Certified bond orders and spin densities of an open chain of 4 sites in the Hubbard model

The four sites have one orbital each, and the three bonds are 1–2–3–4. The Hamiltonian is H = −t Σ hᵢⱼ + U Σ nᵢ↑nᵢ↓, where hᵢⱼ = Σσ (c†ᵢσ cⱼσ + h.c.) hops along a bond. Here t = 1 and U = 2, so energies are in units of t.

Consider the lowest state of this finite lattice model with three electrons and total spin S = Sᶻ = 1/2, or the equal mixture if there are several. We bound its expectation values of nine local operators X, such as h₁₂, Sᶻ₁, n₁↑n₁↓ and S₁·S₂. A bond's order is ⟨hᵢⱼ⟩/2.

Bounds are rounded outwards (lower ones down, upper ones up). Ratios and percentages come from the printed numbers.

The one-electron levels are ±1.618 and ±0.618, so three free electrons leave an open shell, with one in the orbital at −0.618. Site by site, the frontier orbital is (0.60, 0.37, −0.37, −0.60) at −0.618. A numerical eigenvector of spin 1/2 over 24 determinants shows that the lowest doublet has ⟨H⟩ ≤ −3.0694, against −2.9008 for the best determinant found, a correlation energy of 0.1686. So that doublet's ⟨X⟩ lies between the least and greatest values over all moments that obey its ceiling on ⟨H⟩, make ⟨A†B⟩ a positive semidefinite matrix, and have ⟨A†Z⟩ = 0 for Z = Σnᵢ − 3 and the total Sᶻ − 1/2 and S⁺. They are also invariant under the symmetry (1↔4, 2↔3). A and B run over 1, cᵢσ, nᵢ, nᵢ↑nᵢ↓, cᵢ↑cᵢ↓ and the spins Sᵢ and the families below, together with adjoints, spin-rotated images and i ↔ j.

level | added | moments | ⟨H⟩ ≥ | room under the ceiling | room/correlation energy | seconds for all X
1 | nᵢ↓cᵢ↑ on the 4 sites | 72 | −3.2033 | 0.1339 | 79% | 0.8
2 | Sᶻᵢcⱼ↑ + S⁻ᵢcⱼ↓ on the 3 bonds | 111 | −3.0913 | 0.0219 | 13% | 1.1
3 | Sᶻᵢcₖ↑ + S⁻ᵢcₖ↓ on the 2 pairs i, k two bonds apart; nᵢcⱼ↑ on the 3 bonds | 197 | −3.0705 | 0.0011 | 0.65% | 2.7
4 | stationarity conditions, ⟨[H, A†B]⟩ = 0, true of any eigenstate, for A and B of the form cᵢ↑ or nᵢ↓cᵢ↑ | 209 | −3.0703 | 0.0009 | 0.53% | 2.8

Each end of each interval on ⟨X⟩ has its own verified certificate.

X | free electrons | level 1 | level 2 | level 3 | level 4 | symmetry-averaged trial state
h₁₂ | 1.342 | [1.03, 1.43] | [1.160, 1.334] | [1.2413, 1.2804] | [1.2586, 1.2662] | 1.2623
h₂₃ | 1.171 | [0.64, 1.40] | [0.99, 1.28] | [1.1013, 1.1661] | [1.1258, 1.1427] | 1.1334
h₁₂ − h₂₃ | 0.171 | [−0.33, 0.73] | [−0.11, 0.33] | [0.0789, 0.1756] | [0.1212, 0.1364] | 0.1289
Sᶻ₁ | 0.181 | [0.08, 0.31] | [0.164, 0.261] | [0.2102, 0.2235] | [0.2152, 0.2194] | 0.2177
Sᶻ₂ | 0.069 | [−0.06, 0.17] | [−0.011, 0.086] | [0.0265, 0.0398] | [0.0306, 0.0348] | 0.0323
n₁↑n₁↓ | 0.069 | [0.000, 0.083] | [0.020, 0.061] | [0.0364, 0.0456] | [0.0398, 0.0418] | 0.0409
n₂↑n₂↓ | 0.181 | [0.013, 0.154] | [0.073, 0.132] | [0.0991, 0.1122] | [0.1036, 0.1094] | 0.1062
S₁·S₂ | −0.150 | [−0.39, 0.42] | [−0.240, −0.169] | [−0.2136, −0.1981] | [−0.2102, −0.2012] | −0.2060
S₂·S₃ | −0.121 | [−0.54, 0.41] | [−0.227, −0.098] | [−0.1680, −0.1414] | [−0.1606, −0.1445] | −0.1546

Level 2 proves that the interaction lowers ⟨n₁↑n₁↓⟩ and that the interaction lowers ⟨S₁·S₂⟩. Level 3 proves that ⟨h₁₂⟩ > ⟨h₂₃⟩. Subtracting level 4's intervals of h₁₂ and h₂₃ would give [0.1159, 0.1404], 1.61 times as wide as bounding the difference itself.

A worse trial state raises the ceiling. At level 3 the interval for h₂₃ then grows like this:

ceiling raised by | room | interval | width/√room
0 | 0.0011 | [1.1013, 1.1661] | 2.0
0.001 | 0.0021 | [1.0885, 1.1784] | 2.0
0.003 | 0.0041 | [1.0702, 1.1960] | 2.0
0.02 | 0.0211 | [0.9868, 1.2726] | 2.0

From the first row to the third, the width goes as the room to the power 0.50, near the ½ expected if the least energy at fixed ⟨X⟩ is quadratic in ⟨X⟩.